Temple and Schur bounds for Fe₄ as a sulfide-bridged chain

All 4 sites are Fe²⁺ (s = 2). H = Σ J Sᵢ·Sⱼ over 3 bonds (model values, cm⁻¹):
J = 200 on 2–3
J = 180 on 3–4
J = 150 on 1–2
Bound E(S), the lowest energy of total spin S, and find the ground state's spin.

Bounds are rounded outwards (lower ones down, upper ones up), and the squared elements w and the terms of Schur's sum are rounded up. Errors and differences come from the printed numbers.

With S(…) summing spins, H is H₀ = 180 S(2,4)·S₃ plus V = 150 S₁·S₂ + 20 S₂·S₃. If S(2,4) and S(2,3,4) have spins a and b, H₀ has Kambe's levels ε = −90 a(a+1) + 90 b(b+1) − 540. Piece by piece,
  20 S₂·S(1,3) ≥ −20×2×(4 + 1) = −200
  130 S₁·S₂ ≥ −130×2×(2 + 1) = −780
Pairs in several pieces get their full J: 130 + 20 = 150 on 1–2. So V ≥ −200 − 780 = −980.

By Weyl, a sector's nth level is at least its nth ε − 980; ρ is this bound for n = 2. Its first Kambe state has ⟨H⟩ = η ≥ E, where each bond of V adds J × projection factors × the dot product of the groups it joins. V's squared elements w to other states follow from 6j symbols, and only nonzero ones are listed. Temple gives E ≥ η − Σw/(ρ − η) if η < ρ. The Schur complement gives E ≥ L if L < ρ and Σ w/(ε − 980 − L) ≤ η − L.

S = 0, 5 multiplets: (a, b) = (4, 2) at ε = −1800, (3, 2) at −1080, (2, 2) at −540, (1, 2) at −180, …
  η = −1800 + 150×(5/6)×(−6) + 20×(1/2)×(−10) = −2650, and ρ = −2060.
  To (3, 2) at −1080: w = (150 − 20)²×9/7 < 21729
  Temple: E ≥ −2650 − 21729/590 ≥ −2686.9.
  Schur: L = −2684.8 works, as 21729/624.8 ≤ 34.78 ≤ 34.8.

S = 1, 12 multiplets: (a, b) = (4, 2) at ε = −1800, (3, 1) at −1440, (4, 3) at −1260, (3, 2) at −1080, …
  η = −1800 + 150×(5/6)×(−5) + 20×(1/2)×(−10) = −2525, and ρ = −2420.
  To (3, 1) at −1440: w = 150²×81/70 < 26036
  To (4, 3) at −1260: w = 150²×5/9 = 12500
  To (3, 2) at −1080: w = (5×150 − 6×20)²×1/28 = 14175
  To (3, 3) at −540: w = 150²×1/105 < 214.3
  Temple: E ≥ −2525 − 52925.3/105 ≥ −3029.1, worse than Weyl's −2780.
  Schur: L = −2677.8 works, as 26036/257.8 + 12500/437.8 + 14175/617.8 + 214.3/1157.8 ≤ 101 + 28.56 + 22.95 + 0.19 = 152.7 ≤ 152.8.

S = 2, 16 multiplets: (a, b) = (4, 2) at ε = −1800, (3, 1) at −1440, (4, 3) at −1260, (2, 0) at −1080, …
  η = −1800 + 150×(5/6)×(−3) + 20×(1/2)×(−10) = −2275, and ρ = −2420.
  To (3, 1) at −1440: w = 150²×27/10 = 60750
  To (4, 3) at −1260: w = 150²×10/7 < 32143
  To (3, 2) at −1080: w = (150 − 2×20)²×9/28 < 3890
  To (3, 3) at −540: w = 150²×6/245 < 551.1
  Temple fails, as η ≥ ρ.
  Schur: L = −2639.5 works, as 60750/219.5 + 32143/399.5 + 3890/579.5 + 551.1/1119.5 ≤ 276.77 + 80.46 + 6.72 + 0.5 = 364.45 ≤ 364.5.

S = 3, 17 multiplets: (a, b) = (4, 2) at ε = −1800, (3, 1) at −1440, (4, 3) at −1260, (3, 2) at −1080, …
  η = −1800 + 0 + 20×(1/2)×(−10) = −1900, and ρ = −2420.
  To (3, 1) at −1440: w = 150²×108/35 < 69429
  To (4, 3) at −1260: w = 150²×15/7 < 48215
  To (3, 2) at −1080: w = 20²×9/7 < 514.3
  To (3, 3) at −540: w = 150²×9/245 < 826.6
  Temple fails, as η ≥ ρ.
  Schur: L = −2557.8 works, as 69429/137.8 + 48215/317.8 + 514.3/497.8 + 826.6/1037.8 ≤ 503.84 + 151.72 + 1.04 + 0.8 = 657.4 ≤ 657.8.

Diagonalization certifies −2670.839 ≤ E(0) ≤ −2670.838. Errors from that upper end, relative to η − E ≈ −2650 + 2670.838 = 20.838, with Schur and Ritz keeping the lowest Kambe states exactly:
  Weyl: ≥ −2780 (524%)
  Temple: ≥ −2686.9 (77%)
  1 state: ≥ −2684.8 (67%), ≤ −2650 (100%)
  2 states: ≥ −2671.29 (2.2%), ≤ −2670.11 (3.5%)
  3 states: ≥ −2670.852 (0.067%), ≤ −2670.817 (0.10%)
Second-order perturbation theory, −2650 − 21729/720 ≈ −2680.2, is too low by 45% of η − E.

For other spins Weyl gives E(4) ≥ −2780 from (4, 2), E(5) ≥ −2240 from (4, 3), E(6) ≥ −1520 from (4, 4), and no less for the rest. Schur improves that to E(4) ≥ −2294.8. That leaves S = 0 and 1 open. With every sector diagonalized, E(0) ≤ −2670.838 and any other spin has E ≥ −2595.77, so 0 is lowest, by at least 75.068 cm⁻¹.